Casimir inequalities for a spin-(½, 1, 3/2, ½, 3/2) Heisenberg strip with five sites and one triangle per cell

Each cell n ∈ ℤ has spins aₙ, bₙ, cₙ, dₙ and fₙ of lengths ½, 1, 3/2, ½ and 3/2 (ħ = 1), and

H = Σₙ [2 (aₙ·bₙ + bₙ·cₙ + aₙ·cₙ + bₙ·dₙ + fₙ·bₙ₊₁) + 3 dₙ·fₙ].

Bound the ground-state energy per cell, e, in exact rationals by adding angular momenta.

Bounds and percentage ranges are rounded outwards (lower ends down, upper ends up), but a fraction's decimal after ≈ is rounded to the nearest. The gap and percentages come from the printed bounds.

Averaged over n, let x = ⟨aₙ·bₙ⟩, y = ⟨bₙ·cₙ⟩, z = ⟨aₙ·cₙ⟩, u = ⟨bₙ·dₙ⟩, v = ⟨fₙ·bₙ₊₁⟩ and w = ⟨dₙ·fₙ⟩, so that e = 2x + 2y + 2z + 2u + 2v + 3w. A block here is two groups of spins, with one coupling inside each and one between them. The pairs in a group of total length A add up to [A(A + 1) − Σs(s + 1)]/2, and groups of lengths A ≥ B have a scalar product in [−B(A + 1), AB]. A block's lowest level is a linear inequality on the means, and a linear program combines these.

Single bonds give x ≥ −1, y ≥ −5/2, z ≥ −5/4, u ≥ −1, v ≥ −5/2 and w ≥ −5/4, so e ≥ −2 − 5 − 5/2 − 2 − 5 − 15/4 = −81/4 = −20.25.

Blocks of three spins:
- With b₁ + c₁ of length ½, 3/2 or 5/2, 3 a₁·(b₁ + c₁) + b₁·c₁ is at least −9/4 − 5/2 = −19/4, −15/4 − 1 = −19/4 or −21/4 + 3/2 = −15/4, so 3x + y + 3z ≥ −19/4 (the last optimum had −37/4).
- b₂·(f₁ + c₂) ≥ −1×(3 + 1), so y + v ≥ −4 (was −5).
- d₁·(b₁ + f₁) ≥ −½×(5/2 + 1), so u + w ≥ −7/4 (was −9/4).
Then e = (2/3)(3x + y + 3z) + (4/3)(y + v) + 2(u + w) + (2/3)v + w ≥ −19/6 − 16/3 − 7/2 − 5/3 − 5/4 = −179/12 ≈ −14.9167. An optimal point is x = −1/2, y = −3/2, z = −7/12, u = −1/2, v = −5/2, w = −5/4. Such blocks of four, five or six gain nothing in x, y, z, u, v and w alone.

Bring in the uncoupled p = ⟨fₙ·aₙ₊₁⟩ and q = ⟨fₙ·cₙ₊₁⟩, which must cancel in the end:
- With f₁ + a₂ + c₂ of length ½, 3/2, 5/2 or 7/2, 5 b₂·(f₁ + a₂ + c₂) + 2 (f₁·a₂ + f₁·c₂ + a₂·c₂) is at least −5 − 15/2 = −25/2, −25/2 − 9/2 = −17, −35/2 + 1/2 = −17 or −45/2 + 15/2 = −15, so 5x + 5y + 2z + 5v + 2p + 2q ≥ −17.
- With a₂ + c₂ of length 1 or 2, −4 f₁·(a₂ + c₂) + 3 a₂·c₂ is at least −6 − 15/4 = −39/4 or −12 + 9/4 = −39/4, so 3z − 4p − 4q ≥ −39/4.
Then e = (2/5)(5x + 5y + 2z + 5v + 2p + 2q) + (3/5)z + (1/5)(3z − 4p − 4q) + 2(u + w) + w ≥ −34/5 − 3/4 − 39/20 − 7/2 − 5/4 = −57/4 = −14.25. An optimal point is x = 0, y = −1, z = −5/4, u = −1/2, v = −5/2, w = −5/4, p = 1/4, q = 5/4.

All two-group blocks of up to six among seven consecutive spins (ordered a₁, b₁, c₁, d₁, f₁, a₂, …), with 30 unknowns, stay at −57/4. The uncoupled p and q were picked with hindsight, by trying subsets of the means in this program's certificate.

From above, take products of blocks in which two groups at full length are coupled to their least total spin. The projection theorem gives the moments, and a bond between blocks has their product. Periods of 1 and 2 cells were searched.
- Single spins, repeated every two cells: point a₁, b₁, f₁, c₂, d₂ up and c₁, d₁, a₂, b₂, f₂ down. Then x = 1/2, y = −3/2, z = −3/4, u = −1/2, v = −3/2 and w = −3/4, so e ≤ −39/4 = −9.75.
- Pairs, repeated every two cells: couple c₁ with a₁ to total spin 1, pointing up, so that ⟨a₁·c₁⟩ = −5/4, ⟨cᶻ₁⟩ = 5/4 and ⟨aᶻ₁⟩ = −1/4; likewise f₁ with d₁, pointing down; likewise c₂ with a₂, pointing down; likewise f₂ with d₂, pointing up; point b₂ up and b₁ down. Then x = 1/4, y = −5/4, z = −5/4, u = −1/4, v = −5/4 and w = −5/4, so e ≤ −45/4 = −11.25.
- Up to five spins, repeated every two cells: couple f₁ + c₂ (spin 3) with d₁ + a₂ + b₂ (spin 2) to total spin 1, pointing down, so that, for example, ⟨d₁·f₁⟩ = −1, ⟨f₁·b₂⟩ = −2, ⟨fᶻ₁⟩ = −1, ⟨dᶻ₁⟩ = 1/4 and ⟨bᶻ₂⟩ = 1/2; likewise f₂ + c₃ with d₂ + a₃ + b₃, pointing up. Then x = 1/2, y = −2, z = −1, u = −1/8, v = −2 and w = −1, so e ≤ −49/4 = −12.25.

Numerically, locally translation-invariant density matrices on 8 spins certify e ≥ −13.776 (3 s for the best cluster tried), and a matrix-product state of bond dimension 32 certifies e ≤ −13.637 (2 s). The gap between the rational bounds −57/4 and −49/4 is 2.00, about 15% of |e| ≈ 13.637. By the numerical bounds, the rational lower bound's own error is 23 to 31% of that gap.

The matrix-product state has x = 0.3565, y = −1.7817, z = −1.2499, u = −0.4072, v = −1.9708, w = −1.1771, p = −0.3484 and q = 1.7411 (uncertified). Its excess over −57/4 is the sum of each inequality's slack times its multiplier:

inequality | slack | multiplier | product
5x + 5y + 2z + 5v + 2p + 2q ≥ −17 | 0.3056 | 2/5 | 0.1222
z ≥ −5/4 | 0.0001 | 3/5 | 0.0001
3z − 4p − 4q ≥ −39/4 | 0.4295 | 1/5 | 0.0859
u + w ≥ −7/4 | 0.1657 | 2 | 0.3314
w ≥ −5/4 | 0.0729 | 1 | 0.0729

These products, from the rounded means, add up to 0.6125.